Two-sided bounds on the three lowest Pᵉ levels of charges −2, −1, +6 with masses 2, 1, ∞

Particles 1, 2 and 3 have charges −2, −1, +6 and masses 2, 1, ∞, and move in continuous space. With ħ = 1,
H = p₁²/4 + p₂²/2 − 12/r₁ − 6/r₂ + 2/r₁₂,
where r₁ and r₂ are measured from particle 3.
The Pᵉ sector has L = 1 and even parity. It has no s orbitals, so its continuum starts at E∞ = −36, the 2p energy of the pair (1, 3). Enclose its lowest levels E₁ ≤ E₂ ≤ E₃, relative to the binding energies Bₖ = E∞ − Eₖ.

Bounds and the final ranges are rounded outwards (lower ends down, upper ends up). Gaps, shortfalls and percentages come from the printed numbers, unless stated otherwise.

Dropping the repulsion. Removing the positive term 2/r₁₂ lowers every level and leaves the hydrogenic energies −144/n₁² − 18/n₂², of which those with both particles above 2p lie in the continuum. So E₁ ≥ −40.500000 (2p2p), E₂ ≥ −38.000000 (2p3p), E₃ ≥ −37.125000 (2p4p) and E₄ ≥ −36.720000 (2p5p). Particle 1's orbital is named first, and the two are coupled to L = 1. The radial functions begin 2p ∝ r₁ exp(−12r₁), 2p ∝ r₂ exp(−3r₂), 3p ∝ r₂(1 − r₂) exp(−2r₂), 4p ∝ r₂(1 − 1.5r₂ + 0.45r₂²) exp(−1.5r₂) and 5p ∝ r₂(1 − 1.8r₂ + 0.864r₂² − 0.1152r₂³) exp(−1.2r₂).

Bazley's projection. Part of the repulsion can be put back: summed over the lowest j of these states, Cauchy–Schwarz gives 1/r₁₂ ≥ Σ |m⟩(D⁻¹)ₘₙ⟨n| with Dₘₙ = ⟨m|r₁₂|n⟩. For 2p2p, 2p3p, 2p4p and 2p5p,
D ≈ [0.863, −0.288, −0.119, −0.0718; −0.288, 2.10, −0.623, −0.254; −0.119, −0.623, 3.84, −1.06; −0.0718, −0.254, −1.06, 6.09],
2D⁻¹ ≈ [2.48, 0.397, 0.162, 0.0739; 0.397, 1.08, 0.211, 0.0865; 0.162, 0.211, 0.592, 0.114; 0.0739, 0.0865, 0.114, 0.353],
whose diagonal keeps 87%, 84%, 81% and 75% of their mean repulsions 2.85, 1.29, 0.732 and 0.471. Adding such a matrix, unrounded, to the j energies and diagonalizing gives the bounds below, for some of the j tried. States left out keep their energies, and are named in brackets where they set a bound.
j | up to | E₁ ≥ | E₂ ≥ | E₃ ≥ | E₄ ≥
1 | 2p2p | −38.183792 | −38.000000 (2p3p) | −37.125000 (2p4p) | −36.720000 (2p5p)
2 | 2p3p | −38.167830 | −37.125000 (2p4p) | −36.905437 | −36.720000 (2p5p)
3 | 2p4p | −38.160221 | −36.945064 | −36.720000 (2p5p) | −36.500000 (2p6p)
4 | 2p5p | −38.156698 | −36.943903 | −36.524162 | −36.500000 (2p6p)
5 | 2p6p | −38.154769 | −36.942998 | −36.524153 | −36.367347 (2p7p)
6 | 2p7p | −38.153593 | −36.942401 | −36.524030 | −36.332480
13 | 2p14p | −38.151080 | −36.941060 | −36.523535 | −36.332381

Temple and Lehmann. Take the bound on E₄, rounded down, as ρ = −36.333. No level lies between E₃ and ρ, so (H − E₃)(H + 36.333) ≥ 0. Any ψ with ⟨H⟩ < −36.333 and variance σ² then gives E₃ ≥ ⟨H⟩ − σ²/(−36.333 − ⟨H⟩). Temple's bound uses the third Rayleigh–Ritz function, and Lehmann's the function that maximizes the right-hand side, among
ψ = AP(Ω) exp(−12r₁ − r₂) + AP(Ω − 1) exp(−14r₁ − 14r₂),
where wⱼ = xⱼ + iyⱼ, A = w₁z₂ − z₁w₂, and each P(n) is any polynomial of degree n in r₁, r₂, r₁₂ (absent for n < 0). For φ = A exp(−12r₁ − r₂), with θᵢ the angle at particle i,
Hφ/φ ≈ −36.5 − 4/r₂ + 2/r₁₂,
[H, r₁₂]φ/φ ≈ −3/r₁₂ + 6 cos θ₁ + cos θ₂,
so a factor 1 + (2/3)r₁₂ cancels φ's pole at r₁₂ = 0. The table gives the Ritz upper bound, that function's variance, the two lower bounds, and the gap from Lehmann to Ritz.
Ω | terms | Ritz | σ² | Temple | Lehmann | gap/B₃ | seconds
1 | 5 | −12.79 | 121 | – | – | – | 0.01
2 | 14 | −36.506 | 0.0291 | −36.68 | −36.589 | 0.16 | 0.02
3 | 30 | −36.506 | 0.0220 | −36.64 | −36.548 | 0.083 | 0.04
4 | 55 | −36.506 | 0.0109 | −36.570 | −36.520 | 0.028 | 0.1
5 | 91 | −36.5069 | 0.00392 | −36.530 | −36.5120 | 0.010 | 0.3
6 | 140 | −36.50695 | 0.001125 | −36.5135 | −36.5085 | 0.0031 | 0.7
7 | 204 | −36.50696 | 2.73e-4 | −36.5086 | −36.50731 | 6.9e-4 | 2
8 | 285 | −36.506964 | 5.86e-5 | −36.50731 | −36.507032 | 1.3e-4 | 4
Up to Ω = 1 the Ritz value exceeds −36.333, so no lower bound is given. Interval arithmetic certifies −36.507032 ≤ E₃ ≤ −36.506964, and the upper bound gives the scale B₃ ≈ 0.5070.

A certificate of 10 terms:
ψ = (1 − 0.96r₂ + 0.044r₁₂ + 0.14r₂² − 0.03r₂r₁₂ + 0.018r₂³ + 0.0022r₂r₁₂²) A exp(−12r₁ − r₂) + (0.35 − 2.6r₂ + 27r₂r₁₂) A exp(−14r₁ − 14r₂)
has ⟨H⟩ ≈ −36.5061 and σ² ≈ 0.00861. Subtracting 0.00861/0.1731 gives E₃ ≥ −36.556, which is 0.097 B₃ short of the upper bound. Refitting without each term in turn, with unrounded coefficients, multiplies the shortfall by 2.0, 1.6, 1.2, 1.1, 1.2, 1.2, 1.1, 1.3, 1.1, 1.4. With so few terms the bound is still weaker than Bazley's −36.523535.

What mattered for E₃. With the space at Ω = 5 restricted in one way at a time, the unrounded bounds lie this far from the unrounded Ritz value at Ω = 8, in units of B₃:
restriction | terms | Ritz above | Lehmann below
full space | 91 | 4.7e-5 | 0.0099
without exp(−14r₁ − 14r₂) | 56 | 5.1e-4 | 0.032
no r₁₂ in P | 36 | 8.2e-4 | 0.035
even powers of r₁₂ in P | 56 | 2.1e-4 | 0.026
P linear in r₁₂ | 61 | 5.2e-5 | 0.012
P quadratic in r₁₂ | 77 | 4.7e-5 | 0.010
exact cusps for each exponential | 59 | 0.019 | 0.043

Level 2. The lower bound on E₃, rounded down, now serves as ρ = −36.508, with
ψ = AP(Ω) exp(−12r₁ − r₂) + AP(Ω − 1) exp(−14r₁ − 14r₂). Its first term has Hφ/φ ≈ −36.5 − 4/r₂ + 2/r₁₂.
Ω | terms | Ritz | σ² | Temple | Lehmann | gap/B₂ | seconds
1 | 5 | −36.81 | 0.104 | −37.16 | −36.98 | 0.19 | 0.01
2 | 14 | −36.884 | 0.157 | −37.31 | −36.932 | 0.053 | 0.02
3 | 30 | −36.9023 | 0.0928 | −37.14 | −36.9124 | 0.011 | 0.04
4 | 55 | −36.9051 | 0.0318 | −36.986 | −36.9081 | 0.0033 | 0.08
5 | 91 | −36.9055 | 0.00944 | −36.930 | −36.9073 | 0.0020 | 0.2
6 | 140 | −36.90556 | 0.00254 | −36.9120 | −36.90652 | 0.0011 | 0.5
7 | 204 | −36.90557 | 6.03e-4 | −36.9071 | −36.90587 | 3.3e-4 | 1
8 | 285 | −36.905574 | 1.29e-4 | −36.90590 | −36.905638 | 7.1e-5 | 3
At Ω = 2, by the unrounded values, Lehmann gives up about 0.24 in ⟨H⟩ to cut σ² from 0.157 to 0.0397. So −36.905638 ≤ E₂ ≤ −36.905574, and the upper bound gives the scale B₂ ≈ 0.9056.

A certificate of 9 terms:
ψ = (1 − 2.7r₂ − 0.077r₁₂ + 0.54r₂² + 0.017r₁₂² + 0.23r₂³ − 0.00009r₁r₂²) A exp(−12r₁ − r₂) + (−0.91 − 87r₂²) A exp(−14r₁ − 14r₂)
has ⟨H⟩ ≈ −36.62428 and σ² ≈ 0.03359. Subtracting 0.03359/0.11628 gives E₂ ≥ −36.9132, which is 0.0084 B₂ short of the upper bound. Refitted without each term in turn, the shortfall grows by factors of 1.0, 1.2, 1.1, 1.1, 1.1, 3.5, 1.0, 1.1, 1.1.

Lehmann's bound on E₂ at Ω = 5, with other proved values of ρ, each rounded down, and its shortfall from the upper bound −36.905574:
level that ρ bounds, and how | ρ | E₂ ≥ | shortfall/B₂
E₃, Bazley, j = 2 | −36.905437 | −38.1 | 1.3
E₃, Bazley, j = 13 | −36.524 | −36.9114 | 0.0064
E₃, as above | −36.508 | −36.9073 | 0.0019

Level 1. The lower bound on E₂, rounded down, now serves as ρ = −36.91, with
ψ = AP(Ω) exp(−12r₁ − 3.4r₂) + AP(Ω − 1) exp(−20r₁ − 20r₂). Its first term has Hφ/φ ≈ −41.78 + 0.8/r₂ + 2/r₁₂.
Ω | terms | Ritz | σ² | Temple | Lehmann | gap/B₁ | seconds
0 | 1 | −37.236 | 5.74 | −55 | −55 | 8.6 | 0.01
1 | 5 | −37.929 | 1.89 | −39.8 | −38.46 | 0.26 | 0.01
2 | 14 | −38.040 | 0.518 | −38.50 | −38.078 | 0.018 | 0.02
3 | 30 | −38.0557 | 0.117 | −38.16 | −38.0603 | 0.0022 | 0.04
4 | 55 | −38.05775 | 0.0168 | −38.073 | −38.05819 | 2.1e-4 | 0.1
6 | 140 | −38.0579791 | 2.00e-4 | −38.05816 | −38.0579839 | 2.3e-6 | 0.7
8 | 285 | −38.057980711 | 1.45e-6 | −38.0579820 | −38.057980764 | 2.6e-8 | 3
At Ω = 2, by the unrounded values, Lehmann gives up about 0.017 in ⟨H⟩ to cut σ² from 0.518 to 0.0605. So −38.057980764 ≤ E₁ ≤ −38.057980711, and the upper bound gives the scale B₁ ≈ 2.058.

A certificate of 8 terms:
ψ = (1 + 0.74r₂ + 0.41r₁₂ + 0.79r₂² − 0.6r₁r₂ + 0.59r₁r₁₂ − 0.14r₁₂² + 0.64r₂³) A exp(−12r₁ − 3.4r₂)
has ⟨H⟩ ≈ −38.04723 and σ² ≈ 0.0200. Subtracting 0.0200/1.13723 gives E₁ ≥ −38.0649, which is 0.0034 B₁ short of the upper bound. Refitted without each term in turn, the shortfall grows by factors of 82, 5.7, 6.8, 2.3, 2.7, 2.7, 2.8, 3.2.

Uncertified moments of three trial functions for E₁, where a cusp is the mean logarithmic slope of ψ/A at contact:
function | Ritz, Ω = 2 | Lehmann, Ω = 2 | Ritz, Ω = 8
⟨r₁⟩ | 0.2088 | 0.2089 | 0.2088
⟨r₂⟩ | 1.136 | 1.063 | 1.209
⟨r₁₂⟩ | 1.160 | 1.088 | 1.232
⟨1/r₁₂⟩ | 1.044 | 1.110 | 1.008
cusp in r₁ (Kato's value: −12) | −12.00 | −12.00 | −12.00
cusp in r₂ (Kato's value: −3) | −13.96 | −3.446 | −3.046
cusp in r₁₂ (Kato's value: 2/3) | 0.551 | 0.489 | 0.666

Bazley's slack. At j = 13, with an eigenvector of about 0.950 2p2p − 0.303 2p3p − 0.061 2p4p − 0.029 2p5p + …, the bound E₁ ≥ −38.151080 falls short of the best upper bound by 0.045 B₁. By the unrounded bounds, adding the single state 3p3p recovers 0.039% of the shortfall, 3d3d 4.2%, 3p4p 0.0072%, 3d4d 0.46%, 4p3p 0.0046% and 4d3d 0.55%. These gains needn't add, and these states together recover 6.2%.

What follows. Far out, particle 2 feels −4/r, so B = 8/ν² defines an effective quantum number ν. The last 3 columns show how far each lower bound falls short of the best upper one, divided by that level's scale.
k | Bₖ | ν | no repulsion | Bazley | Lehmann
1 | 2.057980711 to 2.057980764 | 1.971 to 1.972 | 1.2 | 0.045 | 2.6e-8
2 | 0.905574 to 0.905638 | 2.972 to 2.973 | 1.2 | 0.039 | 7.1e-5
3 | 0.506964 to 0.507032 | 3.972 to 3.973 | 1.2 | 0.033 | 1.3e-4